Grand potential of free fermions on a three-dimensional net with coordination 6 and 8 at T = 1

The infinite net has sites A and B in each cell (r₁,r₂,r₃). The bonds are A–A(0,0,1), A–B, A–B(1,0,0), A–B(0,−1,0), A–B(1,−1,0), B–B(0,1,0), B–B(0,1,1) and their translates, where a bare letter means cell 0. Spinless fermions hop with the one-particle matrix h, whose elements are −1 on every bond, with site energies 1 on A and −1 on B measured from the chemical potential. With Boltzmann's constant 1, bound W = −T ln 2 − Ω, where Ω is the grand potential per site.

Bounds are rounded outwards (lower ones down, upper ones up), and the gaps between them come from the printed numbers. The factor by which the site weights grow is rounded up to a multiple of 1/2.

Over h's eigenvalues ε, Ω = ⟨ε⟩/2 − T⟨ln 2cosh(ε/2T)⟩. So W is the mean of g(x) = ln cosh((1/2)√x) over the spectrum of x = h². As a sum of T ln(1 + x/ν²) over Matsubara frequencies ν, g has derivatives of alternating sign. The absolute entries of h map the site weights (3, 4) to (25, 32), at most 17/2 times as much, so x ≤ 289/4.

Summing the squares in a row of hᵏ gives the diagonal of h²ᵏ.
At A, h²: 7×1² = 7; h⁴: 7² + 10×2² + 22×1² = 111; h⁶: 4×18² + 2×16² + 2×8² + 7² + 4×6² + 4×5² + 10×4² + 10×3² + 26×2² + 34×1² = 2617.
At B, h²: 9×1² = 9; h⁴: 9² + 2×4² + 12×2² + 24×1² = 185; h⁶: 25² + 4×22² + 4×18² + 2×14² + 2×10² + 2×7² + 6×6² + 10×5² + 8×4² + 16×3² + 24×2² + 28×1² = 5409.

For k = 0, 1, …, the moments mₖ = ⟨xᵏ⟩ begin 1, 8, 148, 4013, 135212, 5181963, 215221321, 9425582608. The means of (289/4 − x)xᵏ begin 257/4, 430, 6680, 618909/4, 4587104, 636702023/4.

A Gauss, Radau or Lobatto rule replaces the spectrum by a few weighted nodes with the same moments up to order K, fixing none, one or both ends of x's range as nodes. The others are the roots of a polynomial that is orthogonal under the weight which vanishes at those ends. The rule integrates a Hermite interpolant of g, whose remainder has one sign, so rules with a node at 0 give lower bounds and the others upper bounds.
K = 1: Lobatto gives (257/289) g(0) + (32/289) g(289/4), so W ≥ 0.393.
   Gauss gives g(8), so W ≤ 0.779.
K = 2: Radau gives (21/37) g(0) + (16/37) g(37/2), so W ≥ 0.636.
   Radau gives 0.9801 g(1720/257) + 0.01994 g(289/4) ≈ 0.6595 + 0.0709, so W ≤ 0.731.
K = 3: Lobatto gives 0.5062 g(0) + 0.48805 g(668/43) + 0.005789 g(289/4) ≈ 0 + 0.6329 + 0.0206, so W ≥ 0.653.
   Gauss, from the roots of 28x² − 943x + 3400, gives 0.8471 g(4.106) + 0.1529 g(29.57) ≈ 0.3760 + 0.3104, so W ≤ 0.687.
K = 4: Radau, from the roots of 10200x² − 487772x + 3907207, gives 0.3877 g(0) + 0.5479 g(10.18) + 0.06440 g(37.65) ≈ 0 + 0.516 + 0.153, so W ≥ 0.669.
   Radau, from the roots of x² − 28.94x + 89.69, gives 0.7998 g(3.530) + 0.1983 g(25.41) + 0.001926 g(289/4) ≈ 0.311 + 0.364 + 0.007, so W ≤ 0.682.
K = 5: Lobatto, from the roots of x² − 42.851x + 305.85, gives 0.3577 g(0) + 0.5549 g(9.048) + 0.086700 g(33.803) + 0.0006715 g(289/4) ≈ 0 + 0.47669 + 0.19220 + 0.00239, so W ≥ 0.6712.
   Gauss, from the roots of 1514631x³ − 93702744x² + 1296601067x − 2583016627, gives 0.66855 g(2.3885) + 0.298018 g(16.6855) + 0.03343 g(42.79) ≈ 0.18242 + 0.40707 + 0.08622, so W ≤ 0.6758.

Gaps are relative to the last row's midpoint, W ≈ 0.674, and some odd K are skipped.
K | W ≥ | W ≤ | gap/W
6 | 0.6733 | 0.6751 | 0.27%
7 | 0.67356 | 0.67422 | 0.098%
8 | 0.67385 | 0.67412 | 0.040%
10 | 0.673945 | 0.673988 | 0.0064%
12 | 0.6739599 | 0.6739669 | 0.0010%
14 | 0.6739622 | 0.6739635 | 0.00019%
These rules and 14 exact moments took 0.3 s. The high-temperature series begins 1 − 37/48 + 4013/2880 − 82093/23040 ≈ −1.940, with growing terms from the second on. At K = 8, knowing only x ≤ 289/2 gives W ≤ 0.67417, and having no ceiling W ≤ 0.67422, which multiply the gap by 1.2 and 1.4.

Now reverse the hopping's sign on the B–B(0,1,0) bonds.
At A, h²: 7×1² = 7; h⁴: 7² + 10×2² + 22×1² = 111; h⁶: 6×16² + 15² + 2×8² + 2×6² + 4×5² + 16×4² + 14×3² + 24×2² + 30×1² = 2569.
At B, h²: 9×1² = 9; h⁴: 9² + 12×2² + 24×1² = 153; h⁶: 2×22² + 2×18² + 4×16² + 9² + 6×5² + 12×4² + 20×3² + 30×2² + 30×1² = 3393.
The moments become 1, 8, 132, 2981, 82444, 2626643, …, first differing at m₂. With the same K for both models, it takes K = 4 to prove that this lowers Ω, by W ≥ 0.6821 against the old bound to more digits, W ≤ 0.6811.